Boundary terms in a cluster bound for the spinless t–V model on the zigzag ladder at n = 1/2

Spinless fermions move on an infinite one-dimensional lattice. The bonds are of two types:
  α (first neighbours): j–(j+1), with t = 1, V = −0.5
  β (second neighbours): j–(j+2), with t = 0.8, V = −0.4
Each site has four bonds.

  H = Σ_bonds [−t T_ij + V q_i q_j],

with T_ij = c†_i c_j + h.c. and q_i = n_i − ½. There are n = 1/2 fermions per site, and e is the ground-state energy per site.

Take 6 consecutive sites, numbered 1 to 6. Which equalities between the means of equivalent operators raise its lower bound on e most, once the weights of H's own terms are optimized?

Bounds are rounded outwards (lower ones down, upper ones up). Gaps and percentages come from the printed numbers.

Averaging a ground state over the lattice's symmetries keeps its energy and gives equivalent terms equal means. So if a cluster operator h has the same total coefficient, for each type of term, as one cell of H − μ Σ q_i, then e = ⟨h⟩, which is at least the lowest level λ of h over all sectors of particle number. Each bound has its own best μ, and a cluster's means refer to a mixture of the lowest states of h with the right density. The cluster has the bonds α 12 23 34 45 56, β 13 24 35 46. Equal weights give
  h = −0.2(T_12 + T_13 + T_23 + T_24 + T_34 + T_35 + T_45 + T_46 + T_56) − 0.1(q_1 q_2 + q_1 q_3 + q_2 q_3 + q_2 q_4 + q_3 q_4 + q_3 q_5 + q_4 q_5 + q_4 q_6 + q_5 q_6) − μ[(1/6)(q_1 + q_2 + q_3 + q_4 + q_5 + q_6)],
and e ≥ −0.7557 at μ ≈ 0.58. The largest sector has 20 states. Some of the means that should agree are (uncertified)
  T_12 0.513, T_23 0.403, T_34 0.318;
  q_1 q_2 −0.039, q_2 q_3 −0.021, q_3 q_4 −0.007;
  q_1 q_3 −0.016, q_2 q_4 −0.037;
  q_1 0.076, q_2 −0.026, q_3 −0.051.
The optimized weights, at μ = 0.55, round to
  h = −0.22(T_12 + T_56)/2 − 0.47(T_23 + T_45)/2 − 0.31 T_34 − 0.29(T_13 + T_46)/2 − 0.51(T_24 + T_35)/2 − 0.3(q_2 q_3 + q_4 q_5)/2 − 0.2 q_3 q_4 − 0.04(q_1 q_3 + q_4 q_6)/2 − 0.36(q_2 q_4 + q_3 q_5)/2 − 0.07(q_1 + q_6)/2 − 0.13(q_2 + q_5)/2 − 0.35(q_3 + q_4)/2.
With 0, 1, 2, … fermions the lowest levels are about 0.05, −0.57, −0.730, −0.731, −0.729, −0.59, −0.50. The proved minimum gives e ≥ −0.7308. A separate certificate, not shown, has less rounded coefficients, and its own minimum over all particle numbers gives −0.7301.

Upper bounds come from trial states. Uncorrelated sites, filled at random, have energy 0. A Hartree–Fock state with about equal densities on all sites gives e ≤ −0.6733. Matrix-product states of bond dimension 16, 40 and 100 give e ≤ −0.6745, −0.6768 and −0.6772. A gap is the distance from a lower bound to −0.6772, relative to the energy 0.6772 gained over the uncorrelated sites.

If operators F and G are equivalent in the lattice, a multiple of F − G may be added to h, and the best one forces ⟨F⟩ = ⟨G⟩. Below, operators are averaged over the permutations generated by (1 6)(2 5)(3 4). For the five types of operator whose means disagree most, among simple ones on up to three orbitals, imposing just the most violated relation gives
  T_14 − T_25, with mean 0.173: e ≥ −0.7229;
  q_2 T_45 − q_1 T_34, with mean 0.056: e ≥ −0.7244;
  q_2 T_35 − q_3 T_46, with mean 0.042: e ≥ −0.7258;
  q_1 q_4 − q_2 q_5, with mean 0.039: e ≥ −0.7260;
  q_2 T_15 − q_3 T_26, with mean 0.025: e ≥ −0.7283.
Each step below makes such trials and keeps the best, reoptimizing all coefficients.
step | F | G | ⟨F⟩, ⟨G⟩ before | both after | lower bound | its rise as a share of the starting gap
1 | T_14 | T_25 | −0.269, −0.442 | −0.357 | −0.7229 | 14%
2 | q_1 T_35 | q_2 T_46 | 0.026, −0.003 | 0.010 | −0.7206 | 4.3%
3 | q_1 T_24 | q_2 T_35 | 0.072, 0.054 | 0.062 | −0.7199 | 1.3%
4 | q_2 T_15 | q_3 T_26 | 0.081, 0.072 | 0.075 | −0.7197 | 0.4%
5 | q_2 T_36 | q_1 T_25 | 0.001, −0.008 | −0.002 | −0.7196 | 0.2%
6 | q_3 T_24 | q_2 T_13 | −0.077, −0.082 | −0.079 | −0.7194 | 0.4%
7 | q_3 T_12 | q_2 T_34 | −0.089, −0.093 | −0.091 | −0.7192 | 0.4%
8 | q_3 T_14 | q_3 T_25 | −0.106, −0.112 | −0.108 | −0.7190 | 0.4%
9 | q_3 T_56 | q_2 T_45 | 0.073, 0.069 | 0.072 | −0.7189 | 0.2%

Optimizing the weights of H's terms imposes 8 relations and gives −0.7301. Whole families add to that:
family | more relations | lower bound | share of that gap closed
+ q_k T_ij | 14 | −0.7190 | 21%
+ T_ij | 1 | −0.7229 | 14%
+ q_k q_i q_j | 4 | −0.7236 | 12%
+ q_i q_j | 1 | −0.7260 | 7.8%
+ the families on up to two orbitals together | 2 | −0.7227 | 14%
+ the families on up to three orbitals together | 20 | −0.7187 | 22%
The single families' largest mismatches at the optimized weights are q_2 T_45 0.107 against q_1 T_34 0.051; T_14 −0.269 against T_25 −0.442; q_1 q_3 q_4 −0.009 against q_2 q_3 q_5 −0.024; q_1 q_4 −0.019 against q_2 q_5 −0.058.
The last row took 0.2 s from a warm start, and the nine chosen relations reach 98% of its gain over their starting point.

The gap 0.0415 of the best bound splits among the terms of H by the difference of their uncertified means:
term | coefficient per site | mean in the bound | in the best trial state | part of the gap
T_ij on α bonds | −1 | 0.3904 | 0.3944 | −0.004
q_i q_j on α bonds | −0.5 | −0.0293 | −0.0304 | 0.001
T_ij on β bonds | −0.8 | 0.4492 | 0.3866 | 0.050
q_i q_j on β bonds | −0.4 | −0.0409 | −0.0280 | −0.005

Result: −0.7187 ≤ e ≤ −0.6772, a gap of 6.1%. The lower bound comes from adding the families on up to three orbitals together, by a separate certificate that is not shown.